An electron in a hexagonal nanocrystal with 18 facets

In nm, the crystal is cut out by x − z ≤ 5, 2x − z ≤ 8 and x + 2z ≤ 9, with their images under rotations by 60° about z. Bound the lowest eigenvalue λ of the continuum −∇² with hard walls, and the confinement energy 38.1λ/m meV for an effective mass of m = 0.25 electron masses.

Bounds are rounded outwards (lower ones down, upper ones up). Gaps, percentages and energies in meV come from the printed bounds.

facet | copies | corners | area | distance from (0, 0, 1/2) | copies×area/distance
x − z = 5 | 6 | (0, 0, −5), (3, √3, −2), (3, −√3, −2) | 3√6 | 11√2/4 | 72√3/11
2x − z = 8 | 6 | (3, −√3, −2), (3, √3, −2), (5, 5√3/3, 2), (5, −5√3/3, 2) | 16√15/3 | 17√5/10 | 320√3/17
x + 2z = 9 | 6 | (5, −5√3/3, 2), (5, 5√3/3, 2), (0, 0, 9/2) | 25√15/6 | 8√5/5 | 125√3/8

The volume is 33√3 + 272√3/3 + 200√3/3 = 571√3/3, and a ball of that volume has a lower level (Faber–Krahn), so λ ≥ 0.5374. A trial state that is constant on scaled copies of the surface gives λ ≤ π²Σ(area/distance)/(3×volume) ≈ π²×71.004/(3×329.67), at most 0.7086.

The section at height z has the area S = 50√3 + 20√3 z + 2√3 z² for −5 ≤ z ≤ −2, 32√3 + 8√3 z + √3 z²/2 for −2 ≤ z ≤ 2 and 162√3 − 72√3 z + 8√3 z² for 2 ≤ z ≤ 9/2. By Faber–Krahn in the plane it costs at least V = (2.4048255…)²π/S, so the lowest level of −f″ + Vf is a lower bound. With each slab's least V, integrate −f″ + Vf = 0.472f downwards from f(9/2) = 0:

down to z | largest S | V ≥ | −f′/f
4 | 3.464 | 5.24 | 2.74
3.5 | 13.86 | 1.31 | 1.37
3 | 31.18 | 0.582 | 0.849
2.5 | 55.43 | 0.327 | 0.543
2 | 86.60 | 0.209 | 0.320
1.5 | 86.60 | 0.209 | 0.159
1 | 78.16 | 0.232 | 0.034
0.5 | 70.148 | 0.259 | −0.073
0 | 62.57 | 0.290 | −0.172
−0.5 | 55.43 | 0.327 | −0.269
−1 | 48.71 | 0.372 | −0.369
−1.5 | 42.44 | 0.428 | −0.481
−2 | 36.59 | 0.496 | −0.616
−2.5 | 31.18 | 0.582 | −0.809
−3 | 21.65 | 0.839 | −1.04
−3.5 | 13.86 | 1.31 | −1.26
−4 | 7.794 | 2.33 | −0.993
−4.5 | 3.464 | 5.24 | 1.17
−5 | 0.8660 | 20.9 | 4.46

With no node, λ ≥ 0.472. Among states even under x → −x and y → −y, Liu's Crouzeix–Raviart bound (9433 faces) puts the first two levels above 0.544 and 1.07. Given the second, Lehmann–Goerisch turns each Ritz upper bound into a lower one, here with polynomials on 47 tetrahedra:

degree | functions | lower | upper | gap/upper | time
2 | 54 | 0.568 | 0.607 | 6.4% | 20 ms
3 | 191 | 0.5878 | 0.5896 | 0.31% | 30 ms
4 | 464 | 0.58860 | 0.58899 | 0.066% | 70 ms
6 | 1606 | 0.588798 | 0.588871 | 0.012% | 0.3 s

With 0.588798 ≤ λ ≤ 0.588871, the energy is 89.732 to 89.744 meV, of which Faber–Krahn proves 91% and the slices 80%. The lowest level that is odd under x → −x lies in [1.14287, 1.14384], by the same method, so it is 84.42 to 84.59 meV higher.